Exactly solvable pieces for the spin-1/2 Heisenberg model on the kagome lattice with fully connected hexagons, J = (1, 1, 1)

Spins 1/2 sit on the infinite kagome lattice with fully connected hexagons. Its 2D cell has three sites (A1 to A3), and A2(0,−1) is A2 shifted by (0,−1) cells. Each cell's 15 bonds form three symmetry classes:
class 1, J₁ = 1: A1–A2, A1–A2(0,−1), A1–A3, A1–A3(1,−1), A2–A3, A2–A3(1,0) (making a connected net)
class 2, J₂ = 1: A1–A2(−1,0), A1–A2(1,−1), A1–A3(1,0), A1–A3(0,−1), A2–A3(0,1), A2–A3(1,−1) (second neighbours, making separate nets)
class 3, J₃ = 1: A1–A1(1,0), A2–A2(1,−1), A3–A3(0,1) (diameters of the hexagons, making chains)
H = Σ J Sᵢ·Sⱼ counts each bond once, with ħ = 1. Bound the ground-state energy per site, e.

Decimal bounds are rounded outwards (lower ones down, upper ones up). Gaps and percentages come from the printed numbers.

Let cₖ be the mean of ⟨S·S⟩ over class k. The classes have 2, 2 and 1 bonds per site, so e = 2c₁ + 2c₂ + c₃. An operator inequality on a small piece, averaged over its symmetry copies, constrains c₁, c₂ and c₃ in any state. Minimizing e under such constraints gives a lower bound. A piece's sites are numbered as listed, and a sum of spins shares its letter with its quantum number.

Single bonds allow −3/4 ≤ c₁, c₂, c₃ ≤ 1/4, so e ≥ −15/4, with the optimum c = (−3/4, −3/4, −3/4).

Stars.
(a) On the ten-arm star {A1, A2, A3, A1(1,0), A1(−1,0), A2(−1,0), A2(0,−1), A3(1,0), A3(0,−1), A2(1,−1), A3(1,−1)}, K = S₂+…+S₁₁ and T = S₁+K give S₁·K = (1/2)T(T+1) − (1/2)K(K+1) − 3/8, with minimum −3 at (K, T) = (5, 9/2) (next −5/2 at (4, 7/2), then −2 at (3, 5/2)). Its bonds 1–2, 1–3, 1–7, 1–11 (class 1), 1–6, 1–8, 1–9, 1–10 (class 2) and 1–4, 1–5 (class 3) give 4c₁ + 4c₂ + 2c₃ ≥ −3, which the last optimum's −15/2 violates.
By (a), e = (1/2)(4c₁ + 4c₂ + 2c₃) ≥ −3/2, now at c = (−1/4, −3/8, −1/4).

Simplices.
(b) On the 5-site simplex {A1, A3, A1(−1,0), A2(−1,0), A3(0,−1)}, T = S₁+…+S₅ gives (the sum of all pairs' products among S₁, S₂, S₃, S₄, S₅) = (1/2)T(T+1) − 15/8, with minimum −3/2 at T = 1/2 (next 0 at 3/2, then 5/2 at 5/2). Its bonds 1–2, 2–4, 3–4, 3–5 (class 1), 1–4, 1–5, 2–3, 4–5 (class 2) and 1–3, 2–5 (class 3) give 4c₁ + 4c₂ + 2c₃ ≥ −3/2, which the last optimum's −3 violates.
By (b), e = (1/2)(4c₁ + 4c₂ + 2c₃) ≥ −3/4, now at c = (−1/4, −1/4, 1/4).

Complete multipartite pieces.
(c) On the triangular bipyramid {A1(1,0), A3(1,0), A2(1,−1), A1, A2}, K = S₄+S₅ and T = S₁+S₂+S₃+K give S₁·S₂ + S₁·S₃ + S₁·K + S₂·S₃ + S₂·K + S₃·K = (1/2)T(T+1) − (1/2)K(K+1) − 9/8, with minimum −7/4 at (K, T) = (1, 1/2) (next −3/4 at (0, 1/2), then −1/4 at (1, 3/2)). Its bonds 1–2, 1–3, 2–5 (class 1), 1–5, 2–3, 2–4, 3–4 (class 2) and 1–4, 3–5 (class 3) give 3c₁ + 4c₂ + 2c₃ ≥ −7/4, which the last optimum's −5/4 satisfies.
They gain nothing, as c = (−1/4, −1/4, 1/4) still satisfies all 21 inequalities kept for these pieces. The others aren't listed here.

Pieces with weighted inner bonds gain nothing, as c = (−3/20, −7/30, 1/60) has the same energy and satisfies the earlier ones and all 378 inequalities kept for these pieces, which aren't listed here.

Trial states give upper bounds.
Point the spins in a plane, with A1 at 0°, A2 at 90°, A3 at 180°, and turn them by 0° and 270° per cell along the two axes. Then c₁ = (1/6)cos 90° + (1/12)cos 180°, c₂ = (1/24)cos 0° + (1/12)cos 90° + (1/8)cos 180° and c₃ = (1/12)cos 0° + (1/6)cos 90°, so e ≤ −1/4 = −0.25.
Or isolate the braced square {A2, A3, A1, A1(0,1)} and the bond {A2(0,1), A3(0,1)}, repeated by (1,0) and (1,−2). Rotation-averaged ground states make all other bonds vanish. On {A2, A3, A1, A1(0,1)}, K = S₃+S₄ and T = S₁+S₂+K give S₁·S₂ + S₁·K + S₂·K = (1/2)T(T+1) − (1/2)K(K+1) − 3/4, with minimum −7/4 at (K, T) = (1, 0). So e ≤ (−7/4 − 3/4)/6 = −5/12 < −0.4166.

Each row keeps the pieces above it, except in the last column. Gaps run from the exact fractions above to the −5/12 of the product of pieces, relative to its magnitude.
pieces added | inequalities kept for these pieces (the strongest for each left side) | e ≥ | gap | e ≥ from these and single bonds
single bonds | 6 | −3.7500 | 800% | −3.7500
stars | 21 | −1.5000 | 260% | −1.5000
simplices | 7 | −0.7500 | 80% | −0.7500
complete multipartite pieces | 21 | −0.7500 | 80% | −0.9723
pieces with weighted inner bonds | 378 | −0.7500 | 80% | −0.7500
The last column also rests on:
  4c₁ + 3c₂ + 2c₃ ≥ −7/4, from equal weights on the triangular bipyramid {A1, A2, A1(1,0), A3(1,0), A2(1,−1)}
  4c₁ + 4c₂ + c₃ ≥ −7/4, from equal weights on the triangular bipyramid {A2, A3(1,0), A2(1,−1), A1, A1(1,0)}
  8c₁ + 8c₂ + 4c₃ ≥ −3, from weights 2 (3–4, 3–5, 3–6, 4–5, 4–6, 5–6) and 1 (1–3, 1–4, 1–5, 1–6, 2–3, 2–4, 2–5, 2–6) on the 6-site piece {A1, A2, A1(1,0), A3(1,0), A2(1,−1), A3(1,−1)}
  for complete multipartite pieces, e = (2/9)(3c₁ + 4c₂ + 2c₃) + (2/9)(4c₁ + 3c₂ + 2c₃) + (1/9)(4c₁ + 4c₂ + c₃) ≥ −7/18 − 7/18 − 7/36 = −35/36
  for pieces with weighted inner bonds, e = (1/4)(8c₁ + 8c₂ + 4c₃) ≥ −3/4
Of the inequalities kept in all rows together, 421 aren't printed above, as no bound in the table needs them.

So −0.7500 ≤ e ≤ −0.4166.

Varying J₂ alone also uses:
  3c₂ ≥ −3/4, from equal weights on the triangle {A1, A2(−1,0), A3(0,−1)}
  5c₁ + 4c₃ ≥ −11/4, from weights 2 (1–2, 1–3, 1–4, 1–5) and 1 (4–5) on the 5-site piece {A1, A1(1,0), A1(−1,0), A2, A3}
  4c₁ + 4c₂ + 7c₃ ≥ −15/4, from weights 3 (1–2, 1–3, 1–4, 1–5) and 1 (3–4, 3–5, 4–5) on the 5-site piece {A1, A1(−1,0), A2, A1(1,0), A2(1,−1)}
  10c₁ + 4c₃ ≥ −7/2, from weights 2 (1–2, 1–3, 1–4, 1–5, 1–6, 1–7) and 1 (4–5, 6–7) on the 7-site piece {A1, A1(1,0), A1(−1,0), A2, A3, A2(0,−1), A3(1,−1)}
  12c₁ + 6c₂ + 6c₃ ≥ −9/2, from weights 3 (1–2, 1–3, 1–4, 1–5, 1–6, 1–7) and 1 (2–3, 2–4, 3–4, 5–6, 5–7, 6–7) on the 7-site piece {A1, A2, A1(1,0), A3(1,−1), A3, A1(−1,0), A2(0,−1)}
The bound is then a broken line:
J₂ | optimal c | e ≥
0 to 2/27 | (−3/20, 7/80, −1/2) | −4/5 + (7/40)J₂
2/27 to 1/2 | (−15/92, 1/23, −43/92) | −73/92 + (2/23)J₂
1/2 to 1 | (−3/20, 0, −9/20) | −3/4
1 to 2 | (−1/8, −1/4, 0) | −1/4 − (1/2)J₂